Band bottom of a simple cubic array of quantum dots with space group Pm3̄

A particle in the infinite continuum has H = −∇²/(4π²) + V. The cell is spanned by perpendicular vectors of length 1. With centres in fractional coordinates, V = −8 in balls of radius 0.12 centred at (0, 1/2, 0.2), (0, 1/2, 0.8), (0.2, 0, 1/2), (1/2, 0.2, 0), (1/2, 0.8, 0) and (0.8, 0, 1/2); and V = 0 elsewhere. Bound its least energy E₀.

Bounds are rounded outwards (lower ones down, upper ones up), and each term in a sum's upper bound is rounded up. Percentage widths come from the printed numbers.

The balls fill f = 6×(4π/3)×0.12³ ≈ 0.04343 of the cell. So ⟨V⟩ ≈ −0.3474, its variance is σ² ≈ 2.659, and −8 ≤ E₀ ≤ −0.34. Wave vectors are listed in the reciprocal basis, so exp(2πi G·r) is periodic for integers G = (h, j, l), and |G|² = h² + j² + l². The ground state is periodic, and every wave but the constant has kinetic energy t = |G|² ≥ 1. Temple's bound fails, since 1 − 8 doesn't exceed ⟨V⟩. Capping all those t at 1 lowers H to 1 + V minus the projector on the constant. So E is a lower bound if 1 + V − E is positive, with harmonic mean at least 1. At E = −7.05 that mean is 1/(0.04343/0.05 + 0.95657/8.05) ≈ 1.013.

The Fourier coefficients are V(G) = V f F S, where F = 3(sin x − x cos x)/x³ at x = 2π|G| × radius, and S is the mean of exp(−2πi G·r) over the centres. Let w sum |V(G)|² over a set of equivalent G, so that by Parseval the w total σ². Off the constant, H ≥ t − 8, so by the Schur complement any E below −7 with Σ w/(t − 8 − E) ≤ ⟨V⟩ − E is a lower bound. Try E = −7.01, with F and w calculated from unrounded values:

G | count | t | x | F | S | w | w/(t − 0.99) ≤
(1, 0, 0) | 6 | 1 | 0.75 | 0.944 | 0.103 | 0.006852 | 0.686
(1, 1, 0) | 12 | 2 | 1.07 | 0.891 | −0.333 | 0.128 | 0.127
(1, 1, 1) | 8 | 3 | 1.31 | 0.840 | −0.309 | 0.0650 | 0.033
(2, 0, 0) | 6 | 4 | 1.51 | 0.790 | 0.397 | 0.0713 | 0.024
(2, 1, 0) | 12 | 5 | 1.69 | 0.743 | −0.5 | 0.2000 | 0.050
(2, 0, 1) | 12 | 5 | 1.69 | 0.743 | 0.706 | 0.3987 | 0.100
(2, 1, 1) | 24 | 6 | 1.85 | 0.698 | 0.270 | 0.103 | 0.021
(2, 2, 0) | 12 | 8 | 2.13 | 0.613 | −0.206 | 0.0231 | 0.004

The remaining 1.66, or 62% of σ², has t ≥ 9 and adds at most 0.208. The total, 1.253, is under ⟨V⟩ − E ≥ 6.662, so E₀ ≥ −7.01, which beats −7.05.

In real space, cut out a ball of radius 0.2 around each dot, with a free (Neumann) wall, which can only lower the energy. These don't overlap, and H ≥ 0 between them. At E = −2.61 the radial solution sin(qr)/r has q ≈ 14.587, no node, and u′/u ≈ −10.98 at r = 0.12. The outer solution, with decay rate 10.15 and no slope at the wall, has the lower value −11.03 there. Joined, they make a positive u with Hu ≥ Eu, so E₀ ≥ −2.61, which is better than −7.01.

Now keep all waves below t = Λ, and write [g] for a function's matrix in them. Schur's bound subtracts ([V²] − [V]²)/(Λ − 8 − E) from [V]. Capping the kinetic energy at Λ replaces [V] by [1/(Λ + V − E)]⁻¹ − Λ + E, since a positive g is at least [1/g]⁻¹. Either way, E is a lower bound if t plus that matrix has no eigenvalue below E.

waves | Λ | Ritz (upper) | Schur | capped | width/(⟨V⟩ − E₀) | time
1 | 1 | −0.34 | −7.38 | −7.05 | 617% | 6 ms
19 | 3 | −0.41 | −6.21 | −5.28 | 448% | 8 ms
57 | 6 | −0.75 | −4.83 | −3.30 | 234% | 17 ms
147 | 11 | −0.94 | −2.80 | −2.05 | 102% | 50 ms
389 | 21 | −1.34 | −1.73 | −1.62 | 26% | 0.2 s
1021 | 40 | −1.435 | −1.524 | −1.516 | 7.4% | 2.8 s

So −1.516 ≤ E₀ ≤ −1.435. The table's percentages take ⟨V⟩ − E₀ as 1.0876. From 147 waves on, the width falls about as Λ^−2.0. The Ritz state has kinetic energy 2.2, and 45% of its weight in the balls, which fill 4.3%.

Second-order perturbation theory has Σw/t ≈ 0.007 + 0.064 + 0.022 + 0.018 + 0.040 + 0.080 + 0.017 + 0.003, plus at most 0.185. Its energy, in [−0.79, −0.59], is provably too high.

At other strengths:

V scaled by | ⟨V⟩ | capped, one wave | E₀ from 389 waves
−1 | 0.35 | 0.03 | [0.167, 0.179]
0.25 | −0.09 | −1.09 | [−0.117, −0.112]
1 | −0.35 | −7.05 | [−1.62, −1.34]
4 | −1.39 | −31.05 | [−22.4, −18.4]